The hyperfine ground state of a vacancy with 21 nuclei

A spin 1/2, S₁, has H = Σ A S₁·I (model values, MHz) with 3 × ¹¹B (I = 3/2, A = 40), 3 × ¹⁴N (I = 1, A = 24), 6 × ¹⁴N (I = 1, A = 20), 3 × ¹⁴N (I = 1, A = 6), 3 × ¹⁴N (I = 1, A = 3) and 3 × ¹¹B (I = 3/2, A = 2). Bound the lowest energy E₀.

Bounds are rounded outwards (lower ones down, upper ones up), term by term in the sums for δ. Errors come from the printed bounds.

E₀ is at least the sum of the minima of H's parts, and for spins a ≤ b a dot product lies between −a(b+1) and ab. Nucleus by nucleus, E₀ ≥ −3×40×(1/2)×(3/2 + 1) − 3×24×(1/2)×(1 + 1) − 6×20×(1/2)×(1 + 1) − 3×6×(1/2)×(1 + 1) − 3×3×(1/2)×(1 + 1) − 3×2×(1/2)×(3/2 + 1) = −376.5.

Call the groups' total spins S₂ to S₇. A star of bonds has no sign problem, so by Perron–Frobenius the ground state has each at its largest size, K = 3×3/2 = 9/2 for S₂, 3×1 = 3 for S₃, 6×1 = 6 for S₄, 3×1 = 3 for S₅, 3×1 = 3 for S₆ and 3×3/2 = 9/2 for S₇. Lieb–Mattis gives its total spin, S = |9/2 + 3 + 6 + 3 + 3 + 9/2 − 1/2| = 47/2. The collinear state gives E₀ ≤ −(1/2)×(40×9/2 + 24×3 + 20×6 + 6×3 + 3×3 + 2×9/2) = −204, and group by group E₀ ≥ −40×(1/2)×(9/2 + 1) − 24×(1/2)×(3 + 1) − 20×(1/2)×(6 + 1) − 6×(1/2)×(3 + 1) − 3×(1/2)×(3 + 1) − 2×(1/2)×(9/2 + 1) = −251.5.

Slice the couplings into nested layers, each with one coupling to a sum of spins S(…):
  16 S₁·S₂ ≥ −16×(1/2)×(9/2 + 1) = −44
  4 S₁·S(2,3) ≥ −4×(1/2)×(15/2 + 1) = −17
  14 S₁·S(2,3,4) ≥ −14×(1/2)×(27/2 + 1) = −101.5
  3 S₁·S(2,3,4,5) ≥ −3×(1/2)×(33/2 + 1) = −26.25
  S₁·S(2…6) ≥ −1×(1/2)×(39/2 + 1) = −10.25
  2 S₁·S(2…7) ≥ −2×(1/2)×(24 + 1) = −25
So E₀ ≥ −224.

For spin 1/2 and A > 0 the ground state has every group up and the central spin down, mixed with single flip-flops. Its energy is −ΣAK/2 − δ, where the secular equation reads δ = Σ A²K/(2ΣAK + 2δ − A). Here 2ΣAK = 816 and A²K = 40²×9/2 = 7200, 24²×3 = 1728, 20²×6 = 2400, 6²×3 = 108, 3²×3 = 27, 2²×9/2 = 18. The right side falls with δ, so upper and lower bounds alternate, starting from half the largest A:
  δ ≤ 20 gives δ ≥ 7200/816 + 1728/832 + 2400/836 + 108/850 + 27/853 + 18/854 ≥ 8.82 + 2.07 + 2.87 + 0.12 + 0.03 + 0.02 = 13.93
  δ ≥ 13.93 gives δ ≤ 7200/803.86 + 1728/819.86 + 2400/823.86 + 108/837.86 + 27/840.86 + 18/841.86 ≤ 8.96 + 2.11 + 2.92 + 0.13 + 0.04 + 0.03 = 14.19
  δ ≤ 14.19 gives δ ≥ 7200/804.38 + 1728/820.38 + 2400/824.38 + 108/838.38 + 27/841.38 + 18/842.38 ≥ 8.95 + 2.106 + 2.911 + 0.128 + 0.032 + 0.021 = 14.148
  δ ≥ 14.148 gives δ ≤ 7200/804.296 + 1728/820.296 + 2400/824.296 + 108/838.296 + 27/841.296 + 18/842.296 ≤ 8.952 + 2.107 + 2.912 + 0.129 + 0.033 + 0.022 = 14.155
So E₀ ≥ −(816/4 + 14.155) = −218.155, and E₀ ≤ −218.148.

From above, couple spins of sizes a and b to c (a ⊗ b → c), step by step. In a coupled state Sᵢ acts as gᵢS(X) (projection theorem), with g = 1 at first. Joining X to Y adds the energy G times the product S(X)·S(Y), where G = Σ A gᵢgⱼ over the bonds between them:
  Align S(2,3,4) to 27/2: g = 2/9 for spin 3, 1/3 for spin 9/2 and 4/9 for spin 6.
  Align S(5,6,7) to 21/2: g = 2/7 for spin 3 and 3/7 for spin 9/2.
  S₁ with S(2,3,4), 1/2 ⊗ 27/2 → 13: product (182 − 0.75 − 195.75)/2 = −7.25, G = 40×(1/3) + 24×(2/9) + 20×(4/9) = 248/9, energy −1798/9; g scales by (0.75 − 7.25)/182 = −1/28 and 29/28.
  S(1,2,3,4) with S(5,6,7), 13 ⊗ 21/2 → 47/2: product (575.75 − 182 − 120.75)/2 = 136.5, G = 6×(−1/28)×(2/7) + 3×(−1/28)×(2/7) + 2×(−1/28)×(3/7) = −6/49, energy −117/7.
So E₀ ≤ −1798/9 − 117/7 = −13639/63, with S = 47/2.

Diagonalizing 7 states certifies −218.1523 ≤ E₀ ≤ −218.1522 MHz. Measured from the upper end, and relative to the 14.1522 that it gains below the collinear state, the errors are 1119% for nuclei, 236% for groups, 41% for layers, 0.020% for δ's lower bound on E₀ and 12% for the coupled state. At total Sᶻ = 47/2, ⟨Sᶻ⟩ ≈ −0.466 for S₁, 4.478 for S₂, 2.995 for S₃, 5.993 for S₄, 3.000 for S₅, 3.000 for S₆ and 4.500 for S₇.